Casimir bounds for a Heisenberg magnet on the infinite square lattice with pendant sites

Site i has spin sᵢ and spin vector Sᵢ (ħ = 1), for which its name also stands. Letters name the sites of a cell, subscripts give the cell's coordinates, and H is the sum of h over all translations. Enclose the ground-state energy per cell, e₀, for
  (a) h = 3a₀₀·a₁₀ + 3a₀₀·a₀₁ + 4a₀₀·b₀₀, with spin 1/2 on site a; 1 on site b
  (b) h = a₀₀·a₁₀ + a₀₀·a₀₁ + a₀₀·b₀₀, with all spins 3/2
  (c) h = a₀₀·a₁₀ + a₀₀·a₀₁ + 3a₀₀·b₀₀, with all spins 1/2
  (d) h = 2a₀₀·a₁₀ + 2a₀₀·a₀₁ + a₀₀·b₀₀, with spin 1 on site a; 1/2 on site b

Bounds are rounded outwards (lower ones down, upper ones up). Percentages come from the rounded numbers as printed.

(a) Giving each term its own lowest eigenvalue, e₀ ≥ −17/2. Larger blocks can do better, and the addition of angular momenta solves some of them. Translates of a term count as the same term.

If the spins of two groups of sites add up to p ≥ q, the scalar product of their spin vectors is at least −q(p + 1). Allowing stars (a site with some of its neighbours), write h as the sum of the left sides in
  (5/2)a₀₀·b₀₀ ≥ −(5/2)·(1/2)·2 = −5/2
  (3/2)a₁₁·(a₁₀ + a₀₁ + b₁₁ + a₂₁ + a₁₂) ≥ −(3/2)·(1/2)·4 = −3
The shared terms add up: 5/2 + 3/2 = 4 for a₀₀·b₀₀; (3/2)·2 = 3 for a₀₀·a₀₁, a₀₀·a₁₀. So e₀ ≥ −11/2 = −5.5. Allowing bipartite blocks (two groups with every bond between them) gains nothing.

For an upper bound, take the state, repeated under the translations (x, y) with x + y even, with
  b₀₀ and a₀₀ coupled to spin 1/2 down, with scalar product −1 and ⟨a₀₀ᶻ⟩ = 1/6, ⟨b₀₀ᶻ⟩ = −2/3
  b₁₀ and a₁₀ coupled to spin 1/2 up, with scalar product −1 and ⟨a₁₀ᶻ⟩ = −1/6, ⟨b₁₀ᶻ⟩ = 2/3
The moments follow from a rule: if spins p and q are coupled to total spin S with Sᶻ = S, the first has the mean z component [S(S+1) + p(p+1) − q(q+1)]/(2S + 2). A bond between separate factors of the state gives ⟨Sᵢᶻ⟩⟨Sⱼᶻ⟩. Two cells give e₀ ≤ [3·(1/6)·(−1/6) + 3·(1/6)·(−1/6) + 4·(−1) + 3·(−1/6)·(1/6) + 3·(−1/6)·(1/6) + 4·(−1)]/2 = −25/6 ≤ −4.1666.

Hence −5.5 ≤ e₀ ≤ −4.1666, a gap of 32% of the trial energy's depth below the spectrum's mean (at 0).

(b) Term by term, e₀ ≥ −45/4.

Allowing stars, write h as the sum of the left sides in
  (1/2)a₀₀·b₀₀ ≥ −(1/2)·(3/2)·(5/2) = −15/8
  (1/2)a₁₁·(a₁₀ + a₀₁ + b₁₁ + a₂₁ + a₁₂) ≥ −(1/2)·(3/2)·(17/2) = −51/8
Here 1/2 + 1/2 = 1 for a₀₀·b₀₀; (1/2)·2 = 1 for a₀₀·a₀₁, a₀₀·a₁₀. So e₀ ≥ −33/4 = −8.25. Allowing bipartite blocks gains nothing.

For an upper bound, take the state, repeated under the translations (x, y) with x + y even, with
  a₀₀ᶻ = b₁₀ᶻ = −3/2, a₁₀ᶻ = b₀₀ᶻ = 3/2
Two cells give e₀ ≤ [(−3/2)·(3/2) + (−3/2)·(3/2) + (−3/2)·(3/2) + (3/2)·(−3/2) + (3/2)·(−3/2) + (3/2)·(−3/2)]/2 = −27/4 = −6.75.

Hence −8.25 ≤ e₀ ≤ −6.75, a gap of 22% of the trial energy's depth below the spectrum's mean (at 0).

(c) Term by term, e₀ ≥ −15/4.

Allowing stars, write h as the sum of the left sides in
  (5/2)a₀₀·b₀₀ ≥ −(5/2)·(1/2)·(3/2) = −15/8
  (1/2)a₁₁·(a₁₀ + a₀₁ + b₁₁ + a₂₁ + a₁₂) ≥ −(1/2)·(1/2)·(7/2) = −7/8
Here 5/2 + 1/2 = 3 for a₀₀·b₀₀; (1/2)·2 = 1 for a₀₀·a₀₁, a₀₀·a₁₀. So e₀ ≥ −11/4 = −2.75. Allowing bipartite blocks gains nothing.

For an upper bound, take the state, repeated in every cell, with
  the singlet a₀₀·b₀₀ = −3/4
This gives ⟨h⟩ = 3·(−3/4) = −9/4 = −2.25.

Hence −2.75 ≤ e₀ ≤ −2.25, a gap of 22% of the trial energy's depth below the spectrum's mean (at 0).

(d) Term by term, e₀ ≥ −9.

Allowing stars, write h as the sum of the left sides in
  a₁₁·(a₁₀ + a₀₁ + b₁₁ + a₂₁ + a₁₂) ≥ −1·(11/2) = −11/2
Here 1·2 = 2 for a₀₀·a₀₁, a₀₀·a₁₀. So e₀ ≥ −11/2 = −5.5. Allowing bipartite blocks gains nothing.

For an upper bound, take the state, repeated under the translations (x, y) with x + y even, with
  a₀₀ᶻ = −1, a₁₀ᶻ = 1, b₀₀ᶻ = 1/2, b₁₀ᶻ = −1/2
Two cells give e₀ ≤ [2·(−1) + 2·(−1) + (−1)·(1/2) + 2·(−1) + 2·(−1) − 1/2]/2 = −9/2 = −4.5.

Hence −5.5 ≤ e₀ ≤ −4.5, a gap of 22% of the trial energy's depth below the spectrum's mean (at 0).